N-representability conditions along a potential curve: starting from the valence electrons of CrH⁻ with its Cr–H bond stretched to 1.90 Å

We compare three geometries.
A. CrH⁻, with its Cr–H bond stretched from 1.65 to 1.90 Å. It lies along z.
B. CrH⁻, with its Cr–H bond stretched from 1.65 to 2.70 Å. It lies along z.
C. CrH⁻, with its Cr–H bond stretched from 1.65 to 3.95 Å. It lies along z.

We keep 8 electrons in 7 localized ROHF/def2-TZVP orbitals of the quintet, and freeze the other 18. Filled in the mean field: 1 = s(H), 2 = s(Cr). Half filled: 3 = dyz(Cr), 4 = dxz(Cr), 5 = dxy(Cr), 6 = dx²−y²(Cr). Empty: 7 = dz²(Cr).

H = Σ h_pq E_pq + ½ Σ (pq|rs)(E_pq E_rs − δ_qr E_ps), where E_pq = a_p†a_q + b_p†b_q, and a and b annihilate up and down electrons. Our bounds are for this finite model, defined by these rounded integrals, with h_pq = h_qp, (pq|rs) = (qp|rs) = (rs|pq) and all others zero. Repulsion integrals under 4 were replaced by their mean field. All energies are in millihartree. H leaves out the nuclear repulsion and the frozen electrons' energy, which change with the geometry, so only the gaps can be compared between geometries. Each integral is given at A/B/C.
h11 = −2212/−1709/−1298, h22 = −1820/−1875/−1914, h33 = −3663/−3593/−3531, h44 = −3663/−3593/−3531, h55 = −3630/−3565/−3510, h66 = −3630/−3565/−3510, h77 = −3465/−3435/−3405, h12 = −123/−44/23, h17 = −364/−224/−96, h27 = 139/73/35
(11|11) = 498/446/443, (11|22) = 195/169/129, (11|33) = 303/215/142, (11|44) = 303/215/142, (11|55) = 288/209/139, (11|66) = 288/209/139, (11|77) = 321/227/145, (22|22) = 235/248/258, (22|33) = 295/312/327, (22|44) = 295/312/327, (22|55) = 294/311/326, (22|66) = 294/311/326, (22|77) = 289/306/322, (33|33) = 805/813/814, (33|44) = 742/750/751, (33|55) = 736/743/744, (33|66) = 736/743/744, (33|77) = 714/723/730, (44|44) = 805/813/814, (44|55) = 736/743/744, (44|66) = 736/743/744, (44|77) = 714/723/730, (55|55) = 791/797/800, (55|66) = 757/763/765, (55|77) = 682/690/698, (66|66) = 791/797/800, (66|77) = 682/690/698, (77|77) = 711/720/732
(12|12) = 13/10/0, (13|13) = 4/0/0, (14|14) = 4/0/0, (17|17) = 35/15/0, (23|23) = 5/6/6, (24|24) = 5/6/6, (25|25) = 6/6/7, (26|26) = 6/6/7, (27|27) = 9/8/8, (34|34) = 31/32/32, (35|35) = 31/31/31, (36|36) = 31/31/31, (37|37) = 20/20/20, (45|45) = 31/31/31, (46|46) = 31/31/31, (47|47) = 20/20/20, (56|56) = 17/17/17, (57|57) = 32/33/34, (67|67) = 32/33/34
(11|12) = 56/39/16, (11|17) = −36/−31/−20, (11|27) = −18/0/0, (22|12) = −7/−10/−8, (22|17) = 20/16/9, (33|12) = 4/−6/−11, (33|17) = 95/57/25, (33|27) = −29/−17/−7, (33|67) = 15/16/16, (44|12) = 4/−6/−11, (44|17) = 95/57/25, (44|27) = −29/−17/−7, (44|67) = −15/−16/−16, (55|12) = 0/−7/−11, (55|17) = 88/54/24, (55|27) = −29/−19/−10, (66|12) = 0/−7/−11, (66|17) = 88/54/24, (66|27) = −29/−19/−10, (77|12) = 7/−4/−10, (77|17) = 88/55/25, (77|27) = −27/−15/−5
(12|17) = −8/0/0, (12|27) = −4/0/0, (13|37) = 5/0/0, (14|47) = 5/0/0, (15|57) = 5/0/0, (16|67) = 5/0/0, (25|57) = −4/0/0, (26|67) = −4/0/0, (34|57) = −15/−16/−16, (35|46) = 14/14/14, (35|47) = 8/8/8, (36|37) = −8/−8/−8, (36|45) = −14/−14/−14, (37|45) = 8/8/8, (46|47) = 8/8/8

We want one set of conditions that bounds the energy E of the lowest quintet well at all three geometries. Which are needed where? The variational 2-RDM (two-electron reduced density matrix) lower bound, or bootstrap, is a semidefinite program. Its unknowns are the one- and two-body moments (expectation values), and it minimizes ⟨H⟩ under conditions that the true state meets. The moments that it finds, the minimizer, need not be those of any state. They can be taken real, and averaged over spin rotations and the changes of orbitals' signs that leave H unchanged. For an open shell, averaging over rotations makes the program smaller but the bound weaker. We start with the sum rules ⟨N⟩ = 8, ⟨E_pq N⟩ = 8⟨E_pq⟩ and ⟨S²⟩ = 6, and with ⟨O†O⟩ ≥ 0 for every O that removes two electrons (the P condition), adds two (Q) or moves one (G). At each step we try further conditions, going on to larger ones, up to a limit, if none gains much. We shortlist them by their results, and from that list keep the cheapest that lowers the largest gap at least three quarters as much as the best.

For orbital 1, say, n1 = E11, m1 = 2 − n1, q1 = n1 − 1, S1 is its spin, and z1, s1 and d1 project on zero, single and double occupation. Numbers are computed in floating point unless they are called proved. Proved bounds are rounded outwards. Unproved energies and gains can be off by 1 in their last digit, as we round them so that they add up. Working uses the printed numbers, an expectation value given without working uses the unrounded moments, and a 0 may be a small number rounded.

The upper bounds come from trial states. Their main configurations are given as the number of electrons in each orbital, with their weights rounded down.
At A, the lowest quintet eigenvector is at −12204.974, with 2211110 98.9%, 1211111 0.60%, 2111111 0.31%, 0211112 0.12%.
At B, the lowest quintet eigenvector is at −11658.365, with 2211110 99.8%, 2111111 0.03%, 1211111 0.02%, 0211112 0.02%.
At C, the lowest quintet eigenvector is at −11260.134, with 2211110 99.9%, 2111111 0.02%, 2011112 0.02%.

Step 1. P, Q and G leave gaps of 0.481, 9.637 and 20.206.

We look at A. We show a few of the moments, rounded, in units of 10⁻⁴. We mostly pick ones that differ a lot from the trial state's, or that a test below depends on.
moment | meaning | trial state | minimizer
n7 | electrons in dz²(Cr) | 122 | 236
z1 | s(H) empty | 12 | 18
m1n7 | holes in s(H) times electrons in dz²(Cr) | 112 | 166
S3·S7 | spin correlation of dyz(Cr) and dz²(Cr) | 12 | 44
S4·S7 | spin correlation of dxz(Cr) and dz²(Cr) | 12 | 44
E71 | an electron from s(H) to dz²(Cr) | 428 | 498
E71² | a pair from s(H) to dz²(Cr) | −699 | −835
Against the trial state, the minimizer changes the terms of H that move no electrons by +0.89. Among the others, it saves most on moving a pair from s(H) to dz²(Cr) (−0.48), then an electron from s(H) to dz²(Cr) (−0.44).

To find the numbered tests, we scan thousands of simple inequalities at the minimizer, and pick a few that it breaks, favouring short ones with a large estimated gain.

(1) X = n7 − m1, the electrons in s(H) and dz²(Cr) less 2, takes integer values, so X² ≥ X.
⟨X⟩ = ⟨n7 − m1⟩ = 236 − 92 = 144
⟨X²⟩ = ⟨m1 + n7 + 2 z1 + 2 d7 − 2 m1n7⟩ = 92 + 236 + 2(18) + 2(23) − 2(166) = 78
⟨½X(X − 1)⟩ = ½(78) − ½(144) = −33, which is impossible. The trial state gives 1.7.

We look at B.
moment | meaning | trial state | minimizer
n7 | electrons in dz²(Cr) | 14 | 6566
q5 | excess electrons in dxy(Cr) | 0 | −1653
q5q6 | excess electrons in dxy(Cr) times excess electrons in dx²−y²(Cr) | 0 | −1099
S5·S7 | spin correlation of dxy(Cr) and dz²(Cr) | 1 | 1391
E53E64 | electrons from dyz(Cr) to dxy(Cr) and from dxz(Cr) to dx²−y²(Cr) | 0 | −1233
Against the trial state, the minimizer changes the terms of H that move no electrons by +9.91. Among the others, it saves most on moving an electron from dx²−y²(Cr) to dz²(Cr) (−6.94), then two electrons from dyz(Cr) and dxz(Cr) to dxy(Cr) and dx²−y²(Cr) (−6.90), then two electrons from dyz(Cr) and dxy(Cr) to dxz(Cr) and dz²(Cr) (−3.47).

(2) X = −q5 − q6, or 2 less the electrons in dxy(Cr) and dx²−y²(Cr), takes integer values, so X² ≥ X.
⟨X⟩ = ⟨−q5 − q6⟩ = −(−1653) − (−1653) = 3306
⟨X²⟩ = ⟨2 − s5 − s6 + 2 q5q6⟩ = 20000 − 8346 − 8346 + 2(−1099) = 1110
⟨½X(X − 1)⟩ = ½(1110) − ½(3306) = −1098, which is impossible. The trial state gives 0.

We look at C. The unit is now 10⁻³.
moment | meaning | trial state | minimizer
n7 | electrons in dz²(Cr) | 1 | 750
q3n7 | excess electrons in dyz(Cr) times electrons in dz²(Cr) | 0 | −260
q4n7 | excess electrons in dxz(Cr) times electrons in dz²(Cr) | 0 | −260
S5·S7 | spin correlation of dxy(Cr) and dz²(Cr) | 0 | 159
E53E64 | electrons from dyz(Cr) to dxy(Cr) and from dxz(Cr) to dx²−y²(Cr) | 0 | −144
Against the trial state, the minimizer changes the terms of H that move no electrons by +1.76. Among the others, it saves most on moving two electrons from dyz(Cr) and dxz(Cr) to dxy(Cr) and dx²−y²(Cr) (−8.05), then an electron from dx²−y²(Cr) to dz²(Cr) (−7.47), then two electrons from dyz(Cr) and dxy(Cr) to dxz(Cr) and dz²(Cr) (−3.73).

(3) X = q3 + q4 + n7, the electrons in dyz(Cr), dxz(Cr) and dz²(Cr) less 2, takes integer values, so X² ≥ X.
⟨X⟩ = ⟨q3 + q4 + n7⟩ = −193 + (−193) + 750 = 364
⟨X²⟩ = ⟨2 + n7 − s3 − s4 + 2 d7 + 2 q3q4 + 2 q3n7 + 2 q4n7⟩ = 2000 + 750 − 807 − 807 + 2(1) + 2(22) + 2(−260) + 2(−260) = 142
⟨½X(X − 1)⟩ = ½(142) − ½(364) = −111, which is impossible. The trial state gives 0.2.

Erdahl's T1 condition is ⟨O†O + OO†⟩ ≥ 0 for any sum O of products of three annihilators. The three-body terms cancel. T2 is like T1, but for products of a creator followed by two annihilators. T2′ extends T2 by letting each of its two squares add its own single annihilators, on any of the same orbitals, to O. Braces limit O to some orbitals. Three sets in braces give the orbitals for each of O's three factors. We can ask that a few orbitals have a positive reduced density matrix, with only the electron numbers and spins that the other orbitals can complete. Its higher moments are new unknowns, shared with any other condition on those orbitals.
A condition's cost is its number of Lagrange multipliers: one for an equation or inequality, and r(r + 1)/2 for each spin block with r rows, which makes 3724 for P, Q and G. Its gain is the rise in the bound when we add it and solve again.
To search for good orbitals for a type of condition, we estimate the gains of many choices at one geometry, solve with up to three of the most promising, and list the best at that geometry. Other candidates may just take the orbitals of a numbered test. In all we solve with 12 conditions, and list 8.
condition | cost | gain at A | gain at B | gain at C | largest gap
(2) alone | 1 | 0.046 | 4.880 | 4.559 | 15.647
density matrix of {1,7} | 14 | 0.040 | 0.000 | 0.000 | 20.206
density matrix of {5,6} | 14 | 0.046 | 4.880 | 4.559 | 15.647
(1) for every choice of orbitals | 21 | 0.040 | 0.000 | 0.000 | 20.206
density matrix of {3,4,7} | 76 | 0.005 | 5.085 | 5.992 | 14.214
T2′ on {2,7} | 81 | 0.000 | 0.003 | 0.008 | 20.198
T1 on {2,5,6,7} | 220 | 0.001 | 0.012 | 0.015 | 20.191
T2′ on {3,6}†{3,6}{4,5} | 336 | 0.018 | 0.020 | 0.001 | 20.205
We keep (2) alone, and the gaps become 0.435, 4.757 and 15.647.

Step 2. The largest gap is at C.
moment | meaning | trial state | minimizer
d7 | dz²(Cr) doubly occupied | 0 | 1
n7 | electrons in dz²(Cr) | 1 | 810
q4n7 | excess electrons in dxz(Cr) times electrons in dz²(Cr) | 0 | −328
S5·S7 | spin correlation of dxy(Cr) and dz²(Cr) | 0 | 183
E53E64 | electrons from dyz(Cr) to dxy(Cr) and from dxz(Cr) to dx²−y²(Cr) | 0 | −222

(4) X = q4 + n7, the electrons in dxz(Cr) and dz²(Cr) less 1, takes integer values, so X² ≥ X.
⟨X⟩ = ⟨q4 + n7⟩ = −256 + 810 = 554
⟨X²⟩ = ⟨1 + n7 − s4 + 2 d7 + 2 q4n7⟩ = 1000 + 810 − 744 + 2(1) + 2(−328) = 412
⟨½X(X − 1)⟩ = ½(412) − ½(554) = −71, which is impossible. The trial state gives 0.2.

We solve with 18 conditions, and list 9.
condition | cost | gain at A | gain at B | gain at C | largest gap
(4) alone | 1 | 0.000 | 0.068 | 0.627 | 15.020
(4) for every choice of orbitals | 21 | 0.001 | 0.231 | 1.513 | 14.134
T1 on {2,5,6,7} | 220 | 0.010 | 0.027 | 0.034 | 15.613
density matrices of {1,2,7}, {2,5,7} and {2,6,7} | 228 | 0.137 | 0.294 | 1.643 | 14.004
density matrices of {2,4,7}, {2,5,7} and {2,6,7} | 228 | 0.089 | 0.288 | 1.646 | 14.001
density matrix of {3,4,6,7} | 372 | 0.087 | 4.660 | 7.651 | 7.996
T2′ on {4,6,7}†{3,5}{4,7} | 673 | 0.001 | 0.116 | 0.434 | 15.213
T2 on {4,6,7}†{3,5}{4,6,7} | 837 | 0.008 | 0.258 | 0.626 | 15.021
T1 on {2,4,5,6,7} | 875 | 0.022 | 0.031 | 0.040 | 15.607
We keep the density matrix of {3,4,6,7}, and the gaps become 0.348, 0.097 and 7.996.

Step 3. The largest gap is at C. The unit is now 10⁻⁴.
moment | meaning | trial state | minimizer
n7 | electrons in dz²(Cr) | 7 | 7249
S5·S7 | spin correlation of dxy(Cr) and dz²(Cr) | 0 | 1336
S6·S7 | spin correlation of dx²−y²(Cr) and dz²(Cr) | 0 | 1541
E73E45 | electrons from dyz(Cr) to dz²(Cr) and from dxy(Cr) to dxz(Cr) | 0 | −1092
E74E35 | electrons from dxz(Cr) to dz²(Cr) and from dxy(Cr) to dyz(Cr) | 0 | −1092

We solve with 17 conditions, and list 9.
condition | cost | gain at A | gain at B | gain at C | largest gap
T1 on {2,5,6,7} | 220 | 0.008 | 0.007 | 0.057 | 7.939
density matrices of {2,3,7}, {2,4,7}, {2,5,7} and {2,6,7} | 304 | 0.096 | 0.039 | 0.087 | 7.909
density matrix of {2,3,4,7} | 372 | 0.016 | 0.019 | 0.080 | 7.916
density matrices of {2,3,4,7} and {2,4,5,7} | 744 | 0.083 | 0.035 | 0.089 | 7.907
T1 on {2,3,5,6,7} | 875 | 0.015 | 0.008 | 0.059 | 7.937
T2′ on {3,4,5}†{3,4,6}{5,6,7} | 2191 | 0.007 | 0.043 | 0.020 | 7.976
T1 on {2,3,4,5,6,7} | 2695 | 0.049 | 0.011 | 0.067 | 7.929
all of T1 | 6958 | 0.287 | 0.033 | 0.068 | 7.928
T2′ on {3,4,5,6,7}†{3,4,5,7}{3,5,6,7} | 9150 | 0.045 | 0.052 | 3.350 | 4.646
We keep T2′ on {3,4,5,6,7}†{3,4,5,7}{3,5,6,7}, and the gaps become 0.303, 0.045 and 4.646.

In one more step we find no promising test that differs much from the earlier ones. We solve with 3 conditions, but the one that we would keep lowers the largest gap by only 2%. We stop without it.

The non-parallelity error, the largest gap less the smallest, has gone from 19.725 to 4.601. For comparison, P, Q and G would leave 0.069, 9.595 and 20.171 with all of T1 at a cost of 6958, or 0.012, 0.595 and 7.730 with all of T2′ at a cost of 74781.

For the member of the multiplet with Sz = S, which S₊ annihilates, instead of the average over rotations, P, Q and G alone would cost 10675 and leave an energy gap of 0.000 at A, 0.000 at B and 0.000 at C.

For the conditions that we kept, the Lagrange multipliers write H as a constant plus terms with nonnegative expectation values (a sum-of-squares certificate, too long to print). Rounding them and the trial states, checking in exact arithmetic and rounding the result outwards proves −12205.278 ≤ E(A) ≤ −12204.974, −11658.410 ≤ E(B) ≤ −11658.365 and −11264.781 ≤ E(C) ≤ −11260.134.
Evaluating the certificate in the trial state shows where the remaining gap at C is, rounded so as to add up: 0.011 in P, 0.026 in Q, 0.004 in G, 0.006 in the density matrix of {3,4,6,7} and 4.599 in T2′ on {3,4,5,6,7}†{3,4,5,7}{3,5,6,7}. The other condition has under 0.001.